²⁹Si in the p1/2–s1/2–d5/2 shell model with pairing and quadrupole forces, spin 3/2

²⁹Si is modelled as eight protons and nine neutrons outside an inert ¹²C core, in the finite basis of the orbits 0p1/2, 1s1/2 and 0d5/2 at ε = 0, 3.1 and 3.9 MeV. They interact only through isovector pairing of time-reversed states, with G = 1 MeV (so that a J = 0 pair in one orbit gains (j + ½)G), and the force −0.4 MeV·(r₁r₂/b²)² P₂(cos θ₁₂) between distinct nucleons, for oscillator orbitals of length b. Bound E, the lowest of the 15 levels with spin I = 3/2 and either parity.

After allowing for any numerical error, bounds are rounded outwards (lower ones down, upper ones up). Gaps come from the printed numbers, and each set of other percentages is rounded to sum to 100%.

Diagonal elements of the interaction V, in MeV:
p1/2–p1/2, J = 0, 1: −1.00, 0
p1/2–s1/2, J = 0, 1: 0, 0 (T = 0) and 0, 0 (T = 1)
p1/2–d5/2, J = 2, 3: 0, 0 (T = 0) and 0, 0 (T = 1)
s1/2–s1/2, J = 0, 1: −1.00, 0
s1/2–d5/2, J = 2, 3: 0.16, −0.80 (T = 0) and −0.16, 0.80 (T = 1)
d5/2–d5/2, J = 0…5: −4.12, −0.74, −0.11, 0.46, 0.56, −0.40
Between J = 0 pairs in p1/2, s1/2, d5/2, V ≈ [−1.00, −1.00, −1.73; −1.00, −1.00, −3.12; −1.73, −3.12, −4.12].

Average over all determinants of protons (p1/2)² (s1/2)² (d5/2)⁴, neutrons (p1/2)² (s1/2)² (d5/2)⁵. Pair counts times means of the unrounded V, isospin 0 then 1, are 3·0 + 3·(−1.000) for p1/2–p1/2, 3·0 + 3·(−1.000) for s1/2–s1/2, 9·(−0.400) + 27·0.400 for s1/2–d5/2 and (35/3)·(−0.160) + (73/3)·0.024 for d5/2–d5/2, with a mean of 0 for the other 52 pairs. With Σε = 47.5, this centroid, taken without regard to spin, is 47.42.

H is the sum over 136 pairs of V + (ε₁ + ε₂)/16, whose lowest eigenvalues, with their (J, T), are at least −6.336 (0⁺, 1), −1.053 (3⁺, 0), −0.930 (1⁺, 0) and −0.479 (2⁺, 1). So E ≥ 136·(−6.336) ≥ −861.70. By Sasaki's bound one pair state holds at most (17 − 1)/2 = 8 pairs, so filling the multiplets gives E ≥ 24·(−6.336) + 56·(−1.053) + 24·(−0.930) + 32·(−0.479) ≥ −248.68.

Minimizing ⟨H⟩ over two-body density matrices that obey necessary conditions gives a lower bound. Coupled to good angular momentum, the matrix has 30 entries, with ⟨I²⟩ = 15/4 (which fixes the spin only on average) and ⟨T²⟩ ≥ 3/4. D, Q and G require ⟨O†O⟩ ≥ 0 for O = aa, a†a† and a†a, and T1 and T2 require ⟨O†O + OO†⟩ ≥ 0 for a†a†a† and a†a†a, in blocks labelled by the rank, parity and isospin of O. Where a row's optimum clearly violates a block not yet imposed, one is named.
conditions | blocks, largest size | E ≥ | gap | violated eigenvalue | time
D | 16, 3 | −518.18 | 8362% | G(1⁺, 0): −19 | 20 ms
DQ | 32, 3 | 33.37 | 179% | G(1⁺, 0): −0.19 | 30 ms
DG | 36, 3 | 31.37 | 208% | Q(3⁺, 0): −0.20 | 30 ms
DQG | 52, 3 | 36.50 | 132% | T2(1/2⁺, 1/2): −0.028 | 40 ms
+T1 | 75, 8 | 36.50 | 132% | T2(1/2⁺, 1/2): −0.028 | 70 ms
+T2 | 102, 24 | 37.14 | 123% | – | 0.2 s
From above, diagonalization in the better parity sector (35 states, 60 ms) gives 45.42. So 37.14 ≤ E ≤ 45.42 MeV, with the lower bound from the +T2 row, whose own certificate isn't printed. Gaps to that upper bound are shares of 6.74 MeV, the depth of V's lowest eigenvalue.

In the trial state, the DQG certificate's squares make up its gap of 8.92 MeV (G 84%, Q 16%). Of its 20 G blocks, these matter most. Listed, from unrounded values, are the lowest eigenvalue at the DQ optimum, the MeV lost if the block is dropped, its squares' value in the trial state, and the main transitions in its leading square.
block | eigenvalue | loss | value | transitions
(2⁺, 0) | −0.11 | 0.17 | 0.92 | 50% s1/2→d5/2, 50% d5/2→s1/2
(3⁺, 0) | −0.11 | 0.089 | 2.83 | 53% d5/2→d5/2, 24% s1/2→d5/2, 23% d5/2→s1/2
(5⁺, 0) | −0.05 | 0.088 | 2.03 | 100% d5/2→d5/2
(1⁺, 0) | −0.19 | 0.070 | 1.43 | 53% s1/2→s1/2, 28% p1/2→p1/2, 19% d5/2→d5/2
(3⁻, 0) | −0.03 | 0.025 | 0.17 | 95% d5/2→p1/2, 5% p1/2→d5/2
(2⁻, 0) | −0.03 | 0.015 | 0.06 | 95% d5/2→p1/2, 5% p1/2→d5/2
(1⁻, 0) | −0.05 | 0.0064 | 0.05 | 95% s1/2→p1/2, 5% p1/2→s1/2

The orbits' occupations (uncertified), and the number of pairs in the fullest J = 0 isotriplet:
optimum | p1/2 | s1/2 | d5/2 | pairs
DQ | 3.92 | 3.23 | 9.86 | 4.19
DQG | 3.96 | 3.26 | 9.78 | 3.51
+T1 | 3.96 | 3.26 | 9.78 | 3.51
+T2 | 3.97 | 3.31 | 9.72 | 3.41
diagonalization | 4.00 | 3.16 | 9.84 | 3.00

With ⟨H⟩ ≤ 45.42 added, the last rung proves that the lowest state has, on average, 2.77 to 4.00 nucleons in p1/2, 1.22 to 4.00 in s1/2 and 8.99 to 11.79 in d5/2.